From DQ towards DQG, one inequality at a time: quintet CoN, (12e, 8o)

The bond length is set to 1.58 Å. H is the Coulomb Hamiltonian of 12 electrons in the 8 natural orbitals of a ⁵A₂ CASSCF/cc-pVDZ solution, with 11 inner orbitals (7 a₁, 2 b₁, 2 b₂) kept full. This finite model is defined by its integrals in double precision, and its lower bounds say nothing about the continuum.

Orbitals (C2v labels; main atomic weights):
1 (a₂): Co 3dδ
2 (a₁): σ; Co 3d 53%, N 2p 41%
3 (b₁), 4 (b₂): π; Co 3d 67%, N 2p 32%
5 (b₁), 6 (b₂): π*; N 2p 62%, Co 3d 32%
7 (a₁): σ*; N 2p 46%, Co 3d 36%
8 (a₁): Co 3dδ

The determinant Φ with occupations |22221111⟩ and unpaired spins up lies at −1435.5995 hartree. E is H's lowest quintet eigenvalue, in millihartree (mEh) from there, and −E will be called the correlation energy. Starting from the DQ lower bound, how much does each short violated inequality of type G buy?

Energy bounds are rounded outwards (lower ones down, upper ones up). The gaps and percentages that follow come from the printed numbers.

⟨H⟩ is linear in the one- and two-electron density matrices (the moments), so its minimum under conditions that every state obeys is a lower bound, here certified in interval arithmetic. The minimizing moments are called the optimum. With annihilators a, occupations n = a†a and their total N, ⟨B†B⟩ ≥ 0 for any linear combination B of monomials aa (D), a†a† (Q) or a†a (G). With S_z = S = 2, the sum rules are ⟨X(N↑ − 8)⟩ = ⟨X(N↓ − 4)⟩ = ⟨XS₊⟩ = 0 for X = 1 or a†a.

Full CI (19 ⁵A₂ functions) gives a state Ψ with the leading weights |22221111⟩ 0.854, |22112211⟩ 0.046, |21122121⟩ 0.040, |21211221⟩ 0.040, |21112221⟩ 0.0048, |12212112⟩ 0.0037 and occupations 1.992, 1.910, 1.902, 1.902, 1.098, 1.098, 1.086, 1.012. Another quintet lies only about 4.2 mEh higher, so an optimum may resemble a mixture of states more than Ψ. Ψ proves E ≤ −107.9 and is numerically exact, so a lower bound's gap to that is its own slack. DQ gives E ≥ −331.1, a gap of 207% of the correlation energy, and DQG gives E ≥ −128.8 (19%, in 0.4 s). Each step below finds a few monomials that expose a violation in the last optimum, imposes the condition on all their combinations (a small block of its matrix), and minimizes again. Progress is given as a share of the way from DQ to DQG. Moments are uncertified, and those of the DQ optimum include the occupations 1.506, 1.561, 1.670, 1.670, 1.330, 1.330, 1.439, 1.494.

Step 1. The optimum violates G on orbitals 1 [Co 3dδ], 2 [σ] and 7 [σ*]. Take B₁ = a†₇↓a₁↓ and B₂ = a†₂↓a₁↓.
rounded mean of | Ψ | DQ
B₁†B₁ = n₁↓(1−n₇↓) = n₁↓ − n₁↓n₇↓ | 0.906 | 0.102
B₂†B₂ = n₁↓(1−n₂↓) = n₁↓ − n₁↓n₂↓ | 0.090 | −0.107
B₁†B₂ = −n₁↓a†₂↓a₇↓ | −0.001 | 0.490
The last column's −0.107 for B₂ is already impossible, and the cross term makes it worse. For B = B₁ − B₂, ⟨B†B⟩ = 0.102 − 0.107 − 2×0.490 = −0.985, against 0.998 in Ψ. Then E ≥ −328.2, up by 2.9, and 1.4% of the way.

Step 2. The optimum violates G on orbitals 3, 4 [π], 5, 6 [π*] and 8 [Co 3dδ]. Take B₁ = a†₆↓a₄↓, B₂ = n₈↓ and B₃ = a†₃↓a₅↓.
rounded mean of | Ψ | after step 1
B₁†B₁ = n₄↓(1−n₆↓) = n₄↓ − n₄↓n₆↓ | 0.898 | 0.676
B₂†B₂ = n₈↓ | 0.012 | 0.461
B₃†B₃ = (1−n₃↓)n₅↓ = n₅↓ − n₃↓n₅↓ | 0.093 | 0.323
B₁†B₂ = n₈↓a†₄↓a₆↓ | 0.000 | 0.230
B₁†B₃ = a†₄↓a₆↓a†₃↓a₅↓ = a†₃↓a†₄↓a₆↓a₅↓ | 0.196 | 0.523
B₂†B₃ = n₈↓a†₃↓a₅↓ | 0.000 | −0.230
For B = B₁ − B₂ − B₃, the last column gives ⟨B†B⟩ = 0.676 + 0.461 + 0.323 − 2×0.230 − 2×0.523 − 2×0.230 = −0.506, against 0.611 in Ψ. Then E ≥ −325.4, up by 2.8, and 2.8% of the way.

Step 3. The optimum violates G on orbitals 1 [Co 3dδ], 3 [π] and 5 [π*]. Take B₁ = a†₅↓a₁↓ and B₂ = a†₃↓a₁↓.
rounded mean of | Ψ | after step 2
B₁†B₁ = n₁↓(1−n₅↓) = n₁↓ − n₁↓n₅↓ | 0.898 | 0.281
B₂†B₂ = n₁↓(1−n₃↓) = n₁↓ − n₁↓n₃↓ | 0.093 | 0.111
B₁†B₂ = −n₁↓a†₃↓a₅↓ | 0.000 | 0.295
In the last column the cross term's size exceeds the Cauchy–Schwarz limit √(0.281×0.111) = 0.177. For B = B₁ − B₂, ⟨B†B⟩ = 0.281 + 0.111 − 2×0.295 = −0.198, against 0.991 in Ψ. Then E ≥ −325.3, up by 0.1, and 2.9% of the way.

Step 4. The optimum violates G on orbitals 3, 4 [π] and 5, 6 [π*]. Take B₁ = a†₅↓a₄↓ and B₂ = a†₃↓a₆↓.
rounded mean of | Ψ | after step 3
B₁†B₁ = n₄↓(1−n₅↓) = n₄↓ − n₄↓n₅↓ | 0.859 | 0.581
B₂†B₂ = (1−n₃↓)n₆↓ = n₆↓ − n₃↓n₆↓ | 0.055 | 0.197
B₁†B₂ = a†₄↓a₅↓a†₃↓a₆↓ = −a†₃↓a†₄↓a₆↓a₅↓ | −0.196 | −0.400
In the last column the cross term's size exceeds the Cauchy–Schwarz limit √(0.581×0.197) = 0.338. For B = B₁ + 2B₂, ⟨B†B⟩ = 0.581 + 4×0.197 − 4×0.400 = −0.231, against 0.295 in Ψ. Then E ≥ −325.2, up by 0.1, and 2.9% of the way.

Step 5. The optimum violates G on orbitals 2 [σ], 4 [π], 6 [π*] and 7 [σ*]. Take B₁ = a†₆↓a₂↓, B₂ = a†₄↓a₇↓ and B₃ = a†₄↓a₂↓.
rounded mean of | Ψ | after step 4
B₁†B₁ = n₂↓(1−n₆↓) = n₂↓ − n₂↓n₆↓ | 0.859 | 0.537
B₂†B₂ = (1−n₄↓)n₇↓ = n₇↓ − n₄↓n₇↓ | 0.045 | 0.185
B₃†B₃ = n₂↓(1−n₄↓) = n₂↓ − n₂↓n₄↓ | 0.051 | 0.084
B₁†B₂ = a†₂↓a₆↓a†₄↓a₇↓ = a†₂↓a†₄↓a₇↓a₆↓ | 0.182 | 0.247
B₁†B₃ = −n₂↓a†₄↓a₆↓ | −0.020 | 0.106
B₂†B₃ = (1 − n₄↓)a†₇↓a₂↓ | −0.021 | −0.117
For B = B₁ − 2B₂ − 2B₃, the last column gives ⟨B†B⟩ = 0.537 + 4×0.185 + 4×0.084 − 4×0.247 − 4×0.106 − 8×0.117 = −0.735, against 0.427 in Ψ. Then E ≥ −325.0, up by 0.2, and 3.0% of the way.

Step 6. The optimum violates G on orbitals 2 [σ], 3 [π], 5 [π*] and 7 [σ*]. Take B₁ = a†₇↓a₃↓, B₂ = a†₂↓a₅↓ and B₃ = a†₇↓a₅↓.
rounded mean of | Ψ | after step 5
B₁†B₁ = n₃↓(1−n₇↓) = n₃↓ − n₃↓n₇↓ | 0.861 | 0.422
B₂†B₂ = (1−n₂↓)n₅↓ = n₅↓ − n₂↓n₅↓ | 0.047 | 0.290
B₃†B₃ = n₅↓(1−n₇↓) = n₅↓ − n₅↓n₇↓ | 0.052 | 0.103
B₁†B₂ = a†₃↓a₇↓a†₂↓a₅↓ = a†₂↓a†₃↓a₇↓a₅↓ | −0.182 | −0.258
B₁†B₃ = (1 − n₇↓)a†₃↓a₅↓ | −0.020 | −0.231
B₂†B₃ = −n₅↓a†₇↓a₂↓ | 0.021 | −0.049
For B = B₁ + B₂ + B₃, the last column gives ⟨B†B⟩ = 0.422 + 0.290 + 0.103 − 2×0.258 − 2×0.231 − 2×0.049 = −0.261, against 0.598 in Ψ. Then E ≥ −324.5, up by 0.5, and 3.3% of the way.

Step 7. The optimum violates G on orbitals 1 [Co 3dδ], 2 [σ], 3, 4 [π] and 7 [σ*]. Take B₁ = a†₁↓a₂↓, B₂ = a†₁↓a₇↓ and B₃ = a†₄↓a₃↓.
rounded mean of | Ψ | after step 6
B₁†B₁ = (1−n₁↓)n₂↓ = n₂↓ − n₁↓n₂↓ | 0.008 | 0.266
B₂†B₂ = (1−n₁↓)n₇↓ = n₇↓ − n₁↓n₇↓ | 0.001 | 0.189
B₃†B₃ = n₃↓(1−n₄↓) = n₃↓ − n₃↓n₄↓ | 0.047 | 0.056
B₁†B₂ = (1 − n₁↓)a†₂↓a₇↓ | −0.001 | 0.246
B₁†B₃ = a†₂↓a₁↓a†₄↓a₃↓ = a†₂↓a†₄↓a₃↓a₁↓ | −0.007 | 0.086
B₂†B₃ = a†₇↓a₁↓a†₄↓a₃↓ = −a†₄↓a†₇↓a₃↓a₁↓ | 0.000 | −0.043
For B = B₁ − B₂ − B₃, the last column gives ⟨B†B⟩ = 0.266 + 0.189 + 0.056 − 2×0.246 − 2×0.086 − 2×0.043 = −0.239, against 0.072 in Ψ. Then E ≥ −324.3, up by 0.2, and 3.4% of the way.

Step 8. The optimum violates G on orbitals 1 [Co 3dδ], 3, 4 [π] and 5, 6 [π*]. Take B₁ = a†₅↓a₃↓, B₂ = n₁↓ and B₃ = a†₄↓a₆↓.
rounded mean of | Ψ | after step 7
B₁†B₁ = n₃↓(1−n₅↓) = n₃↓ − n₃↓n₅↓ | 0.898 | 0.660
B₂†B₂ = n₁↓ | 0.992 | 0.521
B₃†B₃ = (1−n₄↓)n₆↓ = n₆↓ − n₄↓n₆↓ | 0.093 | 0.316
B₁†B₂ = n₁↓a†₃↓a₅↓ | 0.000 | −0.224
B₁†B₃ = a†₃↓a₅↓a†₄↓a₆↓ = a†₃↓a†₄↓a₆↓a₅↓ | 0.196 | 0.403
B₂†B₃ = n₁↓a†₄↓a₆↓ | 0.000 | 0.197
For B = B₁ + B₂ − 2B₃, the last column gives ⟨B†B⟩ = 0.660 + 0.521 + 4×0.316 − 2×0.224 − 4×0.403 − 4×0.197 = −0.403, against 1.478 in Ψ. Then E ≥ −323.9, up by 0.4, and 3.6% of the way.

Step 9. The optimum violates G on orbitals 4 [π], 6 [π*] and 8 [Co 3dδ]. Take B₁ = a†₈↓a₄↓ and B₂ = a†₈↓a₆↓.
rounded mean of | Ψ | after step 8
B₁†B₁ = n₄↓(1−n₈↓) = n₄↓ − n₄↓n₈↓ | 0.896 | 0.369
B₂†B₂ = n₆↓(1−n₈↓) = n₆↓ − n₆↓n₈↓ | 0.091 | 0.055
B₁†B₂ = (1 − n₈↓)a†₄↓a₆↓ | 0.000 | −0.197
In the last column the cross term's size exceeds the Cauchy–Schwarz limit √(0.369×0.055) = 0.142. For B = B₁ + 2B₂, ⟨B†B⟩ = 0.369 + 4×0.055 − 4×0.197 = −0.199, against 1.260 in Ψ. Then E ≥ −323.9, with no visible gain.

Step 10. The optimum violates G on orbitals 1 [Co 3dδ], 4 [π], 5, 6 [π*] and 7 [σ*]. Take B₁ = a†₄↓a₇↓, B₂ = a†₆↓a₇↓ and B₃ = a†₁↓a₅↓.
rounded mean of | Ψ | after step 9
B₁†B₁ = (1−n₄↓)n₇↓ = n₇↓ − n₄↓n₇↓ | 0.045 | 0.192
B₂†B₂ = (1−n₆↓)n₇↓ = n₇↓ − n₆↓n₇↓ | 0.041 | 0.182
B₃†B₃ = (1−n₁↓)n₅↓ = n₅↓ − n₁↓n₅↓ | 0.004 | 0.103
B₁†B₂ = −n₇↓a†₆↓a₄↓ | 0.020 | 0.181
B₁†B₃ = a†₇↓a₄↓a†₁↓a₅↓ = −a†₁↓a†₇↓a₅↓a₄↓ | 0.000 | −0.148
B₂†B₃ = a†₇↓a₆↓a†₁↓a₅↓ = a†₁↓a†₇↓a₆↓a₅↓ | 0.000 | 0.012
For B = B₁ − B₂ + B₃, the last column gives ⟨B†B⟩ = 0.192 + 0.182 + 0.103 − 2×0.181 − 2×0.148 − 2×0.012 = −0.205, against 0.050 in Ψ. Then E ≥ −323.8, up by 0.1, and 3.6% of the way.

Some later steps, taken in the same way:
step | type | the block's lowest eigenvalue | E ≥ | of the way | gap over −E
15 | G | −0.028 | −323.2 | 3.9% | 200%
20 | G | −0.030 | −323.0 | 4.0% | 199%
30 | G | −0.00046 | −322.8 | 4.1% | 199%
31 | G | −0.000075 | −322.8 | 4.1% | 199%

At step 10, withdrawing the block of step 1, 2, 3, 4, 5, 6, 7, 8, 9 or 10 would cost under 0.1, 2.4, under 0.1, 0.5, 0.4, 0.3, 0.1, 0.5, 0.1 or 0.1 mEh. After step 31 the search finds nothing more to add. After step 31, the whole matrix still has an eigenvalue of −0.60 in G.